Lehmann's bounds on three ¹Σ⁺ levels of LiHe₂H⁶⁺ (line, R = 1.25 bohr)

Two electrons move in the continuum around fixed nuclei: Li, He(1), H and He(2) lie on a line in that order, with spacing R, where R = 1.25. In atomic units Ĥ = h₁ + h₂ + 1/r₁₂, with h = −∇²/2 − 3/r_Li − 2/r_He(1) − 1/r_H − 2/r_He(2). Energies omit the nuclear repulsion, 2·2/1.25 + 6/1.25 + 3/2.5 + 4/2.5 + 6/3.75 = 12.4. The point group is C∞v, of whose rotations about the z axis only multiples of 45° are used to sort the states. In the sector ¹Σ⁺ (totally symmetric), the levels are E₀ ≤ E₁ ≤ …, with each multiplet counted once. Enclose the lowest few together.

Energy bounds are rounded outwards (lower ones and ρ down, upper ones up), and certified gaps are rounded up. Heights above E₀ and their percentages come from the printed bounds.

The states of h below −2.11 are counted by the eigenvalues above 1 of its Birman–Schwinger kernel. Expanding that in 1540 Sturmians, with a bound on the rest, shows that eigenvalue number 16 is at most 0.965, so there are only 15: 7×σ + 3×π + δ. Gaussian orbitals |i⟩ approximate those, and 3×π + 5×σ + δ more allow for correlation. Bounds on their residuals prove h ≥ Σ eᵢ|i⟩⟨i| − 2.11(1 − P), where P projects on all 28. These are the main ones used below, with their radius about the centre of charge, their mean inverse distance from each kind of centre (which shows where they sit) and their e:

orbital | √⟨r²⟩ | ⟨1/r_Li⟩ | ⟨1/r_He(1)⟩ | ⟨1/r_H⟩ | ⟨1/r_He(2)⟩ | e
1σ | 1.52 | 2.75 | 1.00 | 0.44 | 0.28 | −7.172
2σ | 1.00 | 1.08 | 1.97 | 0.86 | 0.42 | −5.590
3σ | 1.97 | 0.37 | 0.60 | 1.07 | 1.69 | −4.582
4σ | 1.8 | 0.55 | 0.82 | 1.15 | 1.09 | −3.479
5σ | 2.2 | 0.76 | 0.65 | 0.45 | 0.30 | −2.902

Without repulsion a configuration has its bare energy, the sum of its e. A state with an electron outside P is only known to lie above −7.172 − 2.11 = −9.282, a ceiling on every bound from these orbitals. Bazley's projection restores part of the repulsion: by Cauchy–Schwarz, 1/r₁₂ is at least the operator that is (Q r₁₂ Q)⁻¹ on a set Q of configurations and 0 elsewhere, so that replacement lowers every level.

Alone in Q, a configuration is lifted by 1/⟨r₁₂⟩, which is less than its true ⟨1/r₁₂⟩, while the others stay at their bare energies. The lowest few are:

sector | configuration | bare | ⟨r₁₂⟩ | bare + 1/⟨r₁₂⟩ | ⟨1/r₁₂⟩
¹Σ⁺ | (1σ)² | −7.172 − 7.172 = −14.344 | 0.8197 | −13.12 | 1.70
¹Σ⁺ | 1σ 2σ | −7.172 − 5.590 = −12.762 | 1.271 | −11.98 | 1.16
¹Σ⁺ | 1σ 3σ | −7.172 − 4.582 = −11.754 | 3.139 | −11.44 | 0.397
¹Σ⁺ | (2σ)² | −5.590 − 5.590 = −11.180 | 1.175 | −10.33 | 1.22
¹Σ⁺ | 1σ 4σ | −7.172 − 3.479 = −10.651 | 2.544 | −10.26 | 0.589
¹Σ⁺ | 2σ 3σ | −5.590 − 4.582 = −10.172 | 2.174 | −9.71 | 0.625
¹Σ⁺ | 1σ 5σ | −7.172 − 2.902 = −10.074 | 1.884 | −9.54 | 0.712

That projection supplies a ρ ≤ Eₙ. Take the lowest n Ritz functions ψ of K correlated Gaussians, with upper bounds λ and residuals r = (Ĥ − λ)ψ. If their matrix of (Ĥ − x)(Ĥ − ρ) has k negative eigenvalues, then at least k levels lie between x and ρ, so Eₙ₋ₖ > x. That is Lehmann's bound. Even with half its kinetic energy, h is certified to stay above −14.1. So with T the electrons' kinetic energy and any s > 0, Ĥ + c ≥ (T + s)/2 for c = 28.2 + s/2. Dividing the product by Ĥ + c gives a weighted bound, in which (ρ + c)μ takes the place of ‖r‖² when x is near λ, for a certified μ ≥ 2⟨r|(T + s)⁻¹|r⟩. For comparison, "one by one" estimates the gap from applying that to single functions from the top down, each taking as its ρ the better of the result for the level above and Bazley's bound on it.

¹Σ⁺ has 12·13/2 (σ⊗σ) + 6·7/2 (π⊗π) + 2·3/2 (δ⊗δ) = 102 configurations. With Q made from the lowest orbitals:

orbitals | size of Q | E₀ ≥ | E₁ ≥ | E₂ ≥ | E₃ ≥
1 | 1 | −13.124 | −12.762 | −11.754 | −11.180
2 | 3 | −13.090 | −11.876 | −11.754 | −10.651
3 | 6 | −13.087 | −11.867 | −11.389 | −10.651
5 | 7 | −13.083 | −11.866 | −11.388 | −10.651
7 | 16 | −13.060 | −11.842 | −11.357 | −10.250
15 | 35 | −13.047 | −11.834 | −11.355 | −10.221
21 | 61 | −13.024 | −11.815 | −11.345 | −10.203
28 | 102 | −12.960 | −11.769 | −11.328 | −10.157

Take n = 3, ρ = −10.157, s = 10 and c = 33.2. In brackets is each Ritz value's gap to its weighted lower bound, with both rounded outwards:

K | λ₀ | λ₁ | λ₂ | seconds
12 | −12.773 (2.671) | −11.544 (2.924) | −11.121 (2.826) | 0.3
24 | −12.842 (0.492) | −11.652 (1.573) | −11.227 (1.433) | 0.6
48 | −12.860 (0.103) | −11.690 (0.259) | −11.276 (0.363) | 1.6
96 | −12.865 (0.013) | −11.698 (0.037) | −11.284 (0.055) | 5.3
192 | −12.8658 (0.0014) | −11.6995 (0.0042) | −11.2859 (0.0068) | 19
384 | −12.86587 (0.00016) | −11.69967 (0.00045) | −11.28605 (0.00073) | 78

At K = 384, the certified gaps compare with the estimates from the matrix's diagonal alone:

level | ‖r‖²/(ρ − λ) | unweighted gap | μ(ρ + c)/(ρ − λ) | weighted gap | one by one
E₀ | 0.622/2.70887 ≈ 0.23 | 0.24 | 1.80×10⁻⁵·23.043/2.70887 ≈ 0.00015 | 0.00016 | 0.00033
E₁ | 0.602/1.54267 ≈ 0.39 | 0.41 | 2.91×10⁻⁵·23.043/1.54267 ≈ 0.00043 | 0.00045 | 0.0015
E₂ | 0.605/1.12905 ≈ 0.54 | 0.53 | 3.51×10⁻⁵·23.043/1.12905 ≈ 0.00072 | 0.00073 | 0.00072

level | leading configurations (uncertified) | best enclosure | height above E₀
E₀ | (1σ)² 89%, 1σ 2σ 9% | [−12.86603, −12.86587] | —
E₁ | 1σ 2σ 66%, 1σ 3σ 25% | [−11.70012, −11.69967] | [1.16575, 1.16636] (±0.026%)
E₂ | 1σ 3σ 72%, 1σ 2σ 20% | [−11.28678, −11.28605] | [1.57909, 1.57998] (±0.028%)